Eight impenetrable particles of unequal masses

Point particles of masses 2, 1, 1, 2, 1, 1, 2 and 2 keep that order in a hard box of length 1. H = −Σ(1/mᵢ)∂ᵢ², and ψ vanishes at every contact, so this is a billiard in an 8-simplex. Bound its ground energy E, in units of π².

Bounds are rounded outwards (lower ones down, upper ones up). Percentages come from the printed bounds.

Equal masses m are free fermions with E = 204/m, and adding mass lowers E, so 102 ≤ E ≤ 204.

Let s₀, …, s₈ be the gaps. Their product φ is positive, and its local energy Hφ/φ, whose minimum is a lower bound (Barta), is 1/(s₀s₁) + 2/(s₁s₂) + 2/(s₂s₃) + 1/(s₃s₄) + 2/(s₄s₅) + 2/(s₅s₆) + 1/(s₆s₇) + 1/(s₇s₈). Apply AM–GM with the weights (7, 7, 8, 5, 8, 8, 5, 8)/56. The resulting monomial is least at s = (7, 14, 15, 13, 13, 16, 13, 13, 8)/112, so π²E ≥ 8×56³/(7¹⁴·8³²·10¹⁰·13⁵²·14²¹·15¹⁵·16²⁴)^(1/56), or E ≥ 89.57.

Dropping the kinetic energy of every (k + 1)-th particle turns it into a wall that may stand anywhere. A block between walls costs e/length², and by Hölder the blocks together cost at least (Σ∛e)³. Unequal blocks are triangles and tetrahedra, certified by finite elements. Their e and all cube roots are rounded down.

k | frozen particles | blocks' masses and e | cost
1 | 1, 3, 5, 7 | (1) 1; (2) 1/2; (1) 1; (2) 1/2 | (1 + 0.793 + 1 + 0.793)³ ≥ 46.11
1 | 2, 4, 6, 8 | (2) 1/2; (1) 1; (1) 1; (2) 1/2 | (0.793 + 1 + 1 + 0.793)³ ≥ 46.11
2 | 1, 4, 7 | (1, 1) 5; (1, 1) 5; (2) 1/2 | (1.709 + 1.709 + 0.793)³ ≥ 74.67
2 | 2, 5, 8 | (2) 1/2; (1, 2) 3.643; (1, 2) 3.643 | (0.793 + 1.538 + 1.538)³ ≥ 57.91
2 | 3, 6 | (2, 1) 3.643; (2, 1) 3.643; (2, 2) 5/2 | (1.538 + 1.538 + 1.357)³ ≥ 87.11
3 | 1, 5 | (1, 1, 2) 11.25; (1, 2, 2) 9.163 | (2.240 + 2.092)³ ≥ 81.29
3 | 2, 6 | (2) 1/2; (1, 2, 1) 11.72; (2, 2) 5/2 | (0.793 + 2.271 + 1.357)³ ≥ 86.40
3 | 3, 7 | (2, 1) 3.643; (2, 1, 1) 11.25; (2) 1/2 | (1.538 + 2.240 + 0.793)³ ≥ 95.50
3 | 4, 8 | (2, 1, 1) 11.25; (1, 1, 2) 11.25 | (2.240 + 2.240)³ ≥ 89.91

Each particle moves in k of its k + 1 rows, so E ≥ 46.11 + 46.11 ≥ 92.22, E ≥ (74.67 + 57.91 + 87.11)/2 ≥ 109.8 and E ≥ (81.29 + 86.40 + 95.50 + 89.91)/3 ≥ 117.7. From above, try Πsᵃ, with a power a for each gap.

gap | adjacent Σ1/m | a | Σ(1/m)/(2a − 1) | mean s
s₀ | 1/2 | 1 | 1/2 | 3/34.5 = 0.087
s₁ | 1/2 + 1 = 3/2 | 3/2 | 3/4 | 4/34.5 = 0.116
s₂ | 1 + 1 = 2 | 7/4 | 4/5 | 4.5/34.5 = 0.130
s₃ | 1 + 1/2 = 3/2 | 3/2 | 3/4 | 4/34.5 = 0.116
s₄ | 1/2 + 1 = 3/2 | 3/2 | 3/4 | 4/34.5 = 0.116
s₅ | 1 + 1 = 2 | 7/4 | 4/5 | 4.5/34.5 = 0.130
s₆ | 1 + 1/2 = 3/2 | 3/2 | 3/4 | 4/34.5 = 0.116
s₇ | 1/2 + 1/2 = 1 | 5/4 | 2/3 | 3.5/34.5 = 0.101
s₈ | 1/2 | 1 | 1/2 | 3/34.5 = 0.087

With Σ(2a + 1) = 34.5 and the fourth column's sum, Dirichlet's integral gives π²E ≤ 33.5×32.5×(94/15)/4. A polynomial factor improves on it:

degree | terms | E ≤ | excess over 117.7 | time
0 | 1 | 172.9 | 47% | 8 ms
1 | 9 | 172.7 | 47% | 8 ms
2 | 45 | 159.0 | 35% | 10 ms
3 | 165 | 155.8 | 32% | 50 ms

So 117.7 ≤ E ≤ 155.8, where the lower bound is that of k = 3. The last trial state has the mean gaps (0.083, 0.117, 0.131, 0.118, 0.118, 0.131, 0.118, 0.102, 0.082).